Contact wells on a network of wires

(a) A network has the vertices A, B, C, wires of lengths AB = 2, AC = 2 and BC = 1, and two infinite leads at B and one infinite lead at C. A continuous ψ on it has the energy ∫ψ′² − Σgᵢψ(i)², with g = (1, 2, 3) at the vertices. Enclose the lowest energy E₀.
(b) As in (a), with g = (2, 2, 3).
(c) As in (a), with g = (3, 2, 3).

Bounds are rounded outwards (lower ones down, upper ones up). Gaps and percentages come from the rounded numbers as printed.

(a) At fixed values v on the wells, the least ∫(ψ′² + κ²ψ²) is κv·Mv. A stretch of length L adds coth κL to M's diagonal at both ends and −1/sinh κL between them, and a half-line adds 1. So E₀ ≥ −κ² exactly when κM − diag g ≥ 0, and as no off-diagonal entry is positive it is enough that κ(Mv)ᵢ ≥ gᵢvᵢ for one positive v. Rational e^κ makes M rational.

κ = ln(7/2) gives (coth, 1/sinh) = (53/45, 28/45) for L = 1 and (2417/2385, 392/2385) for L = 2. With v = (1, 1, 1),
  (90/53) ln(7/2) ≥ 1, as (Mv)₁ = 4834/2385 − 392/2385 − 392/2385 = 90/53
  (1624/477) ln(7/2) ≥ 2, as (Mv)₂ = −392/2385 + 3332/795 − 28/45 = 1624/477
  (1147/477) ln(7/2) ≥ 3, as (Mv)₃ = −392/2385 − 28/45 + 2537/795 = 1147/477
so E₀ ≥ −ln²(7/2) > −1.570.

κ = ln 3 gives (coth, 1/sinh) = (5/4, 3/4) for L = 1 and (41/40, 9/40) for L = 2. With v = (1, 1, 2),
  (11/8) ln 3 ≥ 1, as (Mv)₁ = 41/20 − 9/40 − 9/20 = 11/8
  (51/20) ln 3 ≥ 2, as (Mv)₂ = −9/40 + 171/40 − 3/2 = 51/20
  (223/40) ln 3 ≥ 6, as (Mv)₃ = −9/40 − 3/4 + 131/20 = 223/40
so E₀ ≥ −ln²3 > −1.207.

κ = ln(11/4) gives (coth, 1/sinh) = (137/105, 88/105) for L = 1 and (14897/14385, 3872/14385) for L = 2. Then v = (1, 1, 2) has Mv = (18178/14385, 11484/4795, 80174/14385), and κv·Mv = (18178/14385 + 11484/4795 + 160348/14385) ln(11/4) < 1 + 2 + 12 = Σgv². So E₀ ≤ −ln²(11/4) < −1.023.

So −1.207 ≤ E₀ ≤ −1.023, a gap of 18% of |E₀|. Numerically (uncertified) E₀ ≈ −1.0505. On the same scale the lower bounds −1.570 and −1.207 miss it by 49% and 15%, and the upper by 2.6%.

(b) κ = ln(10/3) gives (coth, 1/sinh) = (109/91, 60/91) for L = 1 and (10081/9919, 1800/9919) for L = 2. With v = (2, 1, 2),
  (34924/9919) ln(10/3) ≥ 4, as (Mv)₁ = 40324/9919 − 1800/9919 − 3600/9919 = 34924/9919
  (25120/9919) ln(10/3) ≥ 2, as (Mv)₂ = −3600/9919 + 41800/9919 − 120/91 = 25120/9919
  (53622/9919) ln(10/3) ≥ 6, as (Mv)₃ = −3600/9919 − 60/91 + 63762/9919 = 53622/9919
so E₀ ≥ −ln²(10/3) > −1.450.

κ = ln 3 gives (coth, 1/sinh) = (5/4, 3/4) for L = 1 and (41/40, 9/40) for L = 2. Then v = (2, 1, 2) has Mv = (137/40, 93/40, 107/20), and κv·Mv = (137/20 + 93/40 + 107/10) ln 3 < 8 + 2 + 12 = Σgv². So E₀ ≤ −ln²3 < −1.206.

So −1.450 ≤ E₀ ≤ −1.206, a gap of 20% of |E₀|. Numerically (uncertified) E₀ ≈ −1.2381. On the same scale the lower bound misses it by 17%, and the upper by 2.6%.

(c) κ = ln 5 gives (coth, 1/sinh) = (13/12, 5/12) for L = 1 and (313/312, 25/312) for L = 2. With v = (2, 1, 1),
  (601/156) ln 5 ≥ 6, as (Mv)₁ = 313/78 − 25/312 − 25/312 = 601/156
  (365/104) ln 5 ≥ 2, as (Mv)₂ = −25/156 + 425/104 − 5/12 = 365/104
  (261/104) ln 5 ≥ 3, as (Mv)₃ = −25/156 − 5/12 + 321/104 = 261/104
so E₀ ≥ −ln²5 > −2.591.

κ = ln(9/2) gives (coth, 1/sinh) = (85/77, 36/77) for L = 1 and (6577/6545, 648/6545) for L = 2. Then v = (15, 1, 2) has Mv = (195366/6545, 11052/6545, 1642/385), and κv·Mv = (586098/1309 + 11052/6545 + 3284/385) ln(9/2) < 675 + 2 + 12 = Σgv². So E₀ ≤ −ln²(9/2) < −2.262.

So −2.591 ≤ E₀ ≤ −2.262, a gap of 15% of |E₀|. Numerically (uncertified) E₀ ≈ −2.2650. On the same scale the lower bound misses it by 14%, and the upper by 0.13%.